The spin of six strongly repelling electrons on a seven-site cluster with 13 bonds

The seven sites have one orbital each, and the 13 bonds are 1–2–3–4–5–6, 1–3, 1–4, 1–5, 1–6, 1–7, 2–5, 2–7 and 3–6. The Hamiltonian is H = −t Σ hᵢⱼ + U Σ nᵢ↑nᵢ↓, where hᵢⱼ = Σσ (c†ᵢσ cⱼσ + h.c.) hops along a bond. Here t = 1, so energies are in units of t.

This finite Hubbard model holds six electrons, and E(S) is its lowest energy with total spin S. Which spin does the ground state have at large U, and from which U on can that be proved?

Each U that suffices for the proof is rounded up, as are bounds marked ≤. Ratios come from the printed numbers.

The one-electron levels are −3.97038, −0.81971, 0 (twice), 0.57717, 1.68417 and 2.52875. The fully polarized state fills the lowest six, for an energy of −2.5288 at any U. There is one hole, and the product of the matrix elements −t is negative around the loop through sites 1, 2 and 3, so Nagaoka's sign condition fails. Let T be the hopping, P project on states with no doubly occupied site, and Q = 1 − P. At U = ∞ only PTP is left.

S | multiplets in P | in Q | lowest of T | lowest of PTP
0 | 35 | 455 | −9.5802 | −3.02008
1 | 63 | 525 | −9.5802 | −3.14284
2 | 35 | 105 | −8.1833 | −3.12151
3 | 7 | 0 | −2.5288 | −2.52875

The triplet wins at U = ∞, and since that state feels no repulsion, its energy E* ≈ −3.14284 is an upper bound at every U. For another spin, let γ be the height of PTP above E*, and κ the depth of T below E*, so that Q(H − E*)Q ≥ U − κ. With B = QTP, the Schur complement shows that this spin lies above E* once U > κ + ‖B(PTP − E*)⁻¹B†‖, and more crudely once U > κ + ‖B‖²/γ. For S = 2 the crude value is about 5.0405 + 18.55/0.02133. Keeping all of QHQ gives the exact U at which the spin passes E*. Each value is rounded up and verified (0.1 s in all), and covers every larger U. S = 3 has no states in Q, and stays above E*.

S | κ | γ | ‖B‖² | U that suffices: crude | with the resolvent | with all of QHQ
0 | 6.4374 | 0.12276 | 27.56 | 231 | 225 | 217
2 | 5.0405 | 0.02133 | 18.55 | 875 | 852 | 847

So the ground state is a triplet for every U ≥ 847. The crude test asks for 1.03 times that, and the resolvent for 1.01 times. The triplet's own energy is lower at finite U, and an upper bound found at one U holds for all smaller U. Using it in place of E* extends the proof a step at a time.

from U | E(1) ≤ | first other spin to reach it | proved down to U
847 | −3.1668 | 2 | 399
399 | −3.1938 | 2 | 250
250 | −3.2242 | 2 | 176
176 | −3.2586 | 2 | 131
131 | −3.2986 | 2 | 102
102 | −3.3433 | 0 | 81.4
81.4 | −3.3944 | 0 | 70.1
70.1 | −3.4353 | 0 | 63

Together these prove S = 1 for all U ≥ 63, where we stop. Uncertified values of E(S) − E*, for the spins that depend on U, are:

U | S = 0 | S = 1 | S = 2
10 | −2.038 | −1.893 | −1.578
20 | −1.100 | −1.021 | −0.839
50 | −0.397 | −0.411 | −0.334
100 | −0.141 | −0.205 | −0.158
200 | −0.010 | −0.102 | −0.069
500 | 0.069 | −0.041 | −0.015
1000 | 0.096 | −0.020 | 0.003

Other electron numbers N < 7 go the same way.

N | E* | other S | κ | γ | ‖B‖² | U with the resolvent | with all of QHQ
2 | −6.4244 (S = 0) | 1 | −1.6343 | 1.6343 | 0.00 | 0 | 0
3 | −6.6640 (S = 1/2) | 3/2 | −1.8739 | 1.8739 | 0.00 | 0 | 0
4 | −5.8937 (S = 1) | 0 | 3.6865 | 0.0598 | 22.81 | 284 | 277
4 | the same | 2 | −1.1036 | 1.1036 | 0.00 | 0 | 0
5 | −4.8718 (S = 3/2) | 1/2 | 4.7084 | 0.0591 | 24.46 | 302 | 295
5 | the same | 5/2 | −0.6589 | 0.6589 | 0.00 | 0 | 0